Rotational levels of ²⁴Mg²⁸Si⁻ up to J = 80

For the ⁴Σ⁻ state of ²⁴Mg²⁸Si⁻, with electron spin ignored, let ρ = r/(2.705 Å) > 0 be the scaled bond length and z = 1 − 1/ρ. At rotational quantum number J, in cm⁻¹,

H_J = 0.1784(−d²/dρ² + J(J + 1)/ρ²) + V, V = 81400z² − 143000z³ − 22000z⁴ + 76000z⁵ + 1100000z⁶.

The constant B = 0.1784 belongs to the reduced mass 12.914 u. V was fitted to CCSD(T)/def2-TZVPPD energies from 2.36 to 3.38 Å (rms error 1 cm⁻¹ about its unrounded minimum) and made to keep a single well outside that range; the rounded numbers define H_J.

Bound the lowest eigenvalue E(J) for J ≤ 80, and the rotational constant B₀ = 0.1784⟨1/ρ²⟩ of the J = 0 state. All claims are about this model, not about experiment.

Bounds, including the coefficients of linear ones, the range of B₀'s percentage change and any figure marked "at least", are rounded outwards (lower ones down, upper ones up). Gaps and percentages come from the printed numbers.

By Sturm's theorem V ≥ 47520(z − 0.0005)² − 0.03 for all z < 1. The right side is Kratzer's potential, 47520/ρ² − 94992.48/ρ + 47472.46. Its 1/ρ² term joins the centrifugal one, leaving a Coulomb problem at any J. With g = 47520/0.1784 = 266367.713 and n = ½ + √(g + (J + ½)²),

E(J) ≥ 47520·0.9995²·(1 − g/n²) − 0.03.

At J = 0, n = 516.608480 and E ≥ 91.8; at J = 80, n = 522.848507 and E ≥ 1216.0. The curve 47000z², also under V and with its own g = 263452.915, gives a lower bound β on the next level when n is raised by 1.

Trial functions ρ^p exp(−bρ) have rational moments. For J = 0 take p = 672.3 and b = 670, so that (1344.6 − k)⟨zᵏ⁺¹⟩ = (4.6 − 2k)⟨zᵏ⟩ + k⟨zᵏ⁻¹⟩ and ⟨z⟩ = 0.00342, ⟨z²⟩ = 0.00075089, ⟨z³⟩ = 5.43×10⁻⁶, ⟨z⁴⟩ = 1.67×10⁻⁶, ⟨z⁵⟩ = 1.20×10⁻⁸ and ⟨z⁶⟩ = 6.20×10⁻⁹. The kinetic energy is 0.1784·670²/1343.6 = 59.604 and ⟨V⟩ = 61.122 − 0.777 − 0.037 + 0.001 + 0.007. The sum ε, rounded up below, is an upper bound, and with the variance σ² Temple's lower bound is ε − σ²/(β − ε).

J | Kratzer's bound | p | b | ε | σ² | β | Temple's bound
0 | 91.8 | 672.3 | 670 | 119.93 | 50.4 | 273.5 | 119.59
20 | 166.3 | 672.94 | 670 | 194.32 | 49.6 | 347.7 | 193.99
40 | 381.5 | 667.74 | 663 | 409.64 | 50.2 | 561.7 | 409.30
60 | 733.4 | 660.7 | 653 | 763.55 | 50.6 | 911.9 | 763.20
80 | 1216.0 | 651.85 | 640 | 1252.12 | 50.5 | 1392 | 1251.75

At J = 80 the gap between the bounds, relative to the rotational energy 1132, is 3.2% with Kratzer's curve (200 ms) and 0.033% with Temple's (60 ms, given β). Mixing in the powers ρ^(p−2) to ρ^(p+2) gives [1252.04135, 1252.04208], or 6.4×10⁻⁵% (4 ms, given β, p and b), and with ρ^(p−4) to ρ^(p+4) the gap is 2.7×10⁻⁷% (6 ms). Those nine functions give 119.851175 ≤ E(0) ≤ 119.851177, 194.249467 ≤ E(20) ≤ 194.249469, 409.567534 ≤ E(40) ≤ 409.567536, 763.472422 ≤ E(60) ≤ 763.472424 and 1252.041999 ≤ E(80) ≤ 1252.042002.

H_J is linear in λ = J(J + 1), so E is a minimum of linear functions and concave in λ. It lies above the chord from λ = 0 to 6480, and below the line given by the J = 0 trial function, whose ⟨1/ρ²⟩ is 1340²/(1344.6·1343.6). For all 81 values of J at once,

119.851 + 0.17472λ ≤ E(J) ≤ 119.93 + 0.177314λ.

At J = 40 (λ = 1640) this reads 406.3918 ≤ E ≤ 410.72496. The chord loses 3.2 there, against 28 for Kratzer's curve.

B₀ is the slope at λ = 0, so it lies between the slopes of the chords on either side. The operator is just as well defined for the unphysical λ = ±¼. Thirteen functions give E ≥ 119.806850195 at λ = −¼, E ≤ 119.851176324 at 0 and E ≥ 119.895502401 at ¼, so 0.17730430 ≤ B₀ ≤ 0.17730452. Zero-point motion thus changes the rotational constant of ²⁴Mg²⁸Si⁻ by −0.6142% to −0.6140%. Dunham's first-order estimate, with ω = 2√(0.1784·81400) and a₁ = −143000/81400 − 2, is B + 3B²(1 + a₁)/ω = 0.17730788, too high by at least 3.3×10⁻⁶.

Concavity also makes the rigid rotor E(0) + B₀λ an upper bound. Its certified excess, beside the usual centrifugal estimate (0.1784²/81400)λ², is:

J | excess | estimate
20 | [0.069512, 0.069609] | 0.068971
40 | [1.06269, 1.06306] | 1.0516
60 | [5.31248, 5.31330] | 5.2375
80 | [16.7410, 16.7425] | 16.418

At J = 80 the estimate is too low by at least 0.32.

Gaps and ratios use the printed bounds unless stated. Intermediate decimals and uncertified values are each rounded from full precision.